Bound states of a network with five attractive vertices and four leads

The wires are AB, AD, BF, CF of length 1; AC, BE, CE, DE of length 2. Half-infinite leads start at A, C, D and E. A continuous ψ has the energy ∫ψ′² + Σαψ(vertex)², with α = −3/2 at D and E; α = −1 at A and B; α = −1/2 at F; α = 0 at C. Count the levels λ = −κ² below the continuum, and bound them.

Bounds on λ and κ are rounded outwards (lower ones down, upper ones up), and for the supersolution κ coth κℓ is rounded down and κ/sinh κℓ up. Percentages come from the printed bounds, and are rounded up.

For given vertex values, named after the vertices, the least energy is approached with ψ linear on the wires and nearly constant on the leads:

3A²/2 + 3B²/2 + 2C² + 3F²/2 − 2AB − AC − 2AD − BE − 2BF − CE − 2CF − DE
= (3/2)(F − 2B/3 − 2C/3)² + (3/2)(A − 2B/3 − C/3 − 2D/3)² + (1/6)(B − 6C − 4D − 3E)² − (29/6)(C + 26D/29 + 21E/29)² + (16/29)(D + 37E/32)² + (19/64)E².

With one negative square, there is exactly one negative level.

Cutting every wire at its midpoint lowers all levels, and forcing ψ = 0 at a vertex's neighbours raises the lowest. Either way, each attractive vertex is left at the centre of a star, whose κ solves one equation.

vertex | cut star | pinned star
A | κ[1 + 2 tanh(κ/2) + tanh(κ)] = 1, κ ≤ 0.509 | unbound: Σ1/ℓ = 5/2 ≥ 1
B | κ[2 tanh(κ/2) + tanh(κ)] = 1, κ ≤ 0.745 | unbound: Σ1/ℓ = 5/2 ≥ 1
D | κ[1 + tanh(κ/2) + tanh(κ)] = 3/2, κ ≤ 0.752 | unbound: Σ1/ℓ = 3/2 ≥ 3/2
E | κ[1 + 3 tanh(κ)] = 3/2, κ ≤ 0.583 | unbound: Σ1/ℓ = 3/2 ≥ 3/2
F | κ[2 tanh(κ/2)] = 1/2, κ ≤ 0.723 | unbound: Σ1/ℓ = 2 ≥ 1/2

So λ₁ ≥ −0.566. No pinned star binds, though the network does.

For given vertex values, the least energy plus κ²∫ψ² is a quadratic form. Its matrix Q has the diagonal α + κ×(leads) + Σκ coth κℓ and the off-diagonals −κ/sinh κℓ. At κ = 0.61, (κ coth κℓ, κ/sinh κℓ) is (1.121, 0.941) for ℓ = 1; (0.726, 0.395) for ℓ = 2. Rounded down and applied to (36, 39, 18, 50, 33, 31), Q gives

A: 2.578×36 − 0.941×(39 + 50) − 0.395×18 = 1.949
B: 1.968×39 − 0.941×(36 + 31) − 0.395×33 = 0.67
C: 3.183×18 − 0.395×(36 + 33) − 0.941×31 = 0.868
D: 0.957×50 − 0.941×36 − 0.395×33 = 0.939
E: 1.288×33 − 0.395×(39 + 18 + 50) = 0.239
F: 1.742×31 − 0.941×(39 + 18) = 0.365

Such a positive vector with no negative row (a supersolution) makes Q positive semidefinite, so λ₁ ≥ −0.3721. In general Q has one negative pivot for each level below −κ². Take the pivots from A to F.

At κ = 0.601 they are 2.56, 1.61, 3.08, 0.506, 0.594, 0.013, and at 0.6 the negative one is F's −0.0078, so −0.3613 ≤ λ₁ ≤ −0.3600.

Against that upper bound, κ² of the deepest cut star overstates the binding energy by at most 58%, and the supersolution, with κ set just above the numerical ground state's, overstates it by at most 3.4%.

With R the inverse of the zero-energy form's matrix, changing one α by −1/Rᵥᵥ makes that form singular, and a level passes through zero.

vertex | α | Rᵥᵥ | the count becomes
A | −1 | 16/19 | 2 for α < −35/16 ≈ −2.19
B | −1 | 42/19 | 2 for α < −61/42 ≈ −1.45
C | 0 | 30/19 | 2 for α < −19/30 ≈ −0.633
D | −3/2 | 120/19 | 2 for α < −199/120 ≈ −1.66
E | −3/2 | 64/19 | 2 for α < −115/64 ≈ −1.80
F | −1/2 | 66/19 | 2 for α < −26/33 ≈ −0.788